Ground state of 27 particles with the Coulomb repulsion 1/r in a 2D quartic trap

27 identical classical particles move in 2 dimensions, each with the energy U = ρ⁴/4 at distance ρ from the centre. Each of the 351 pairs adds v = 1/r, with r the straight-line distance. Enclose the lowest energy E₀ over all configurations.

Bounds are rounded outwards (lower ones down, upper ones up). Gaps come from the printed bounds.

The tangent in r² at r = 2.24 gives v ≥ 0.66964 − 0.044487r² (rounded outwards). As Σ_pairs r² ≤ 27 Σρ², each particle is left with U − 1.201149ρ² ≥ −1.4428, and E₀ ≥ 196.0. A regular 27-gon at ρ = 1.71 has the distances 0.397, 0.789, 1.17, 1.535, 1.879, 2.198, 2.488, 2.743, 2.962, 3.14, 3.276, 3.368, 3.414. Unrounded, they give v = 2.519, 1.268, 0.8549, 0.6515, 0.5321, 0.4549, 0.4020, 0.3645, 0.3376, 0.3184, 0.3052, 0.2969, 0.2929, with U = 2.13759, so E₀ ≤ 289.9.

The best of 600 numerical descents (one mirror line), with its particles grouped by ρ, and with distances and energies from the unrounded positions:
particles | ρ | azimuths φ (°) | nearest r | ΣU | Σv within
2 | 0.405 | 101 281 | 0.81 | 0.013 | 1.235
9 | 1.09 to 1.22 | 11 51 91 132 171 211 250 291 332 | 0.69 to 0.76 | 4.172 | 25.693
16 | 1.84 to 1.91 | 0 22 44 67 90 113 136 158 180 202 224 247 270 293 315 338 | 0.69 to 0.75 | 48.422 | 63.290
Pairs between rows add 15.850 (1 with 2), 17.357 (1 with 3), 87.001 (2 with 3). The total, verified and rounded up, gives E₀ ≤ 263.033.

Let K(x, x′) = Σ_m K_m(ρ, ρ′) cos m(φ − φ′). If each K_m is a positive semidefinite form in a few functions of ρ, then Σ_ij K, with i = j included, is a sum of squares. Subtracting it and sharing the one-body terms among the pairs gives E₀ ≥ 351 min [v − 2K(x, x′) + W(x) + W(x′)] with W = [U − K(x, x)]/26. With functions adapted to the trial configuration above, a semidefinite program picks K at sampled positions, and the minimum is then bounded rigorously on small cells, and far out by the growth of U. Its dual, the relaxed optimum, is a pair distribution that no configuration need have. The table gives its (uncertified) particle count and mean ρ in zones cut midway between the rows above. Gaps are relative to 27a|v′(a)| = 38.1, with a = 0.708 the median nearest distance.
functions for m = 0, 1, … | relaxed optimum | lower bound | gap | seconds
4 2 2 1 1 | 2.47 at 0.49, 1.17 at 1.33, 23.36 at 1.68 | 244.5 | 49% | 7.5
5 3 3 2 2 1 1 1 | 1.51 at 0.44, 5.23 at 0.99, 20.26 at 1.76 | 256.66 | 17% | 8.4
6 5 4 4 3 3 2 2 2 1 1 1 | 1.38 at 0.36, 7.52 at 1.05, 18.1 at 1.81 | 261.72 | 3.4% | 8.9
8 7 6 6 5 5 4 4 4 3 3 2 2 2 1 1 1 1 | 2.06 at 0.43, 8.85 at 1.17, 16.09 at 1.86 | 262.887 | 0.38% | 28
11 9 9 8 8 7 7 6 6 6 5 5 4 4 4 3 3 2 2 2 2 1 1 1 | 2 at 0.41, 8.95 at 1.16, 16.05 at 1.86 | 262.932 | 0.27% | 53

A harmonic costs nothing on a thin ring where its own sum vanishes. On the trial's largest row, the unrounded angles give Σ_ij cos m(φ − φ′) = 4×10⁻⁸, 0.04, 1×10⁻⁵, 4×10⁻⁵, 0.0007, 1×10⁻⁶, 0.02, 3×10⁻⁶, 0.04, 3×10⁻⁶, 0.001, 0.001, 0.0004, 1.8 for m = 1 to 14. Most of the best kernel's gap of 0.101 is lost in passing from sampled positions to whole cells.

The number n of particles with ρ < 0.75 is 2 in the trial and 2 in the best kernel's relaxed optimum. Once n is fixed, pairs with two, one or no particles there can have separate minima. For n = 2 a new kernel gives 1 × 0.7397225 + 50 × 0.7494721 + 300 × 0.7490927 ≥ 262.941. One more kernel is made for n = 0 to 1 together and one for n = 3 to 27 together (219 s in all), and each n takes the best bound from any kernel, the earlier ones included:
n | E, at least
0 | 263.215
1 | 263.036
2 | 262.941
3 | 263.011
4 | 263.131
5 to 27 | 263.260
Bounds above 263.033 rule out all but n = 2 and 3 for a ground state. In all, 262.941 ≤ E₀ ≤ 263.033, a gap of 0.24% against the tangent's 176%.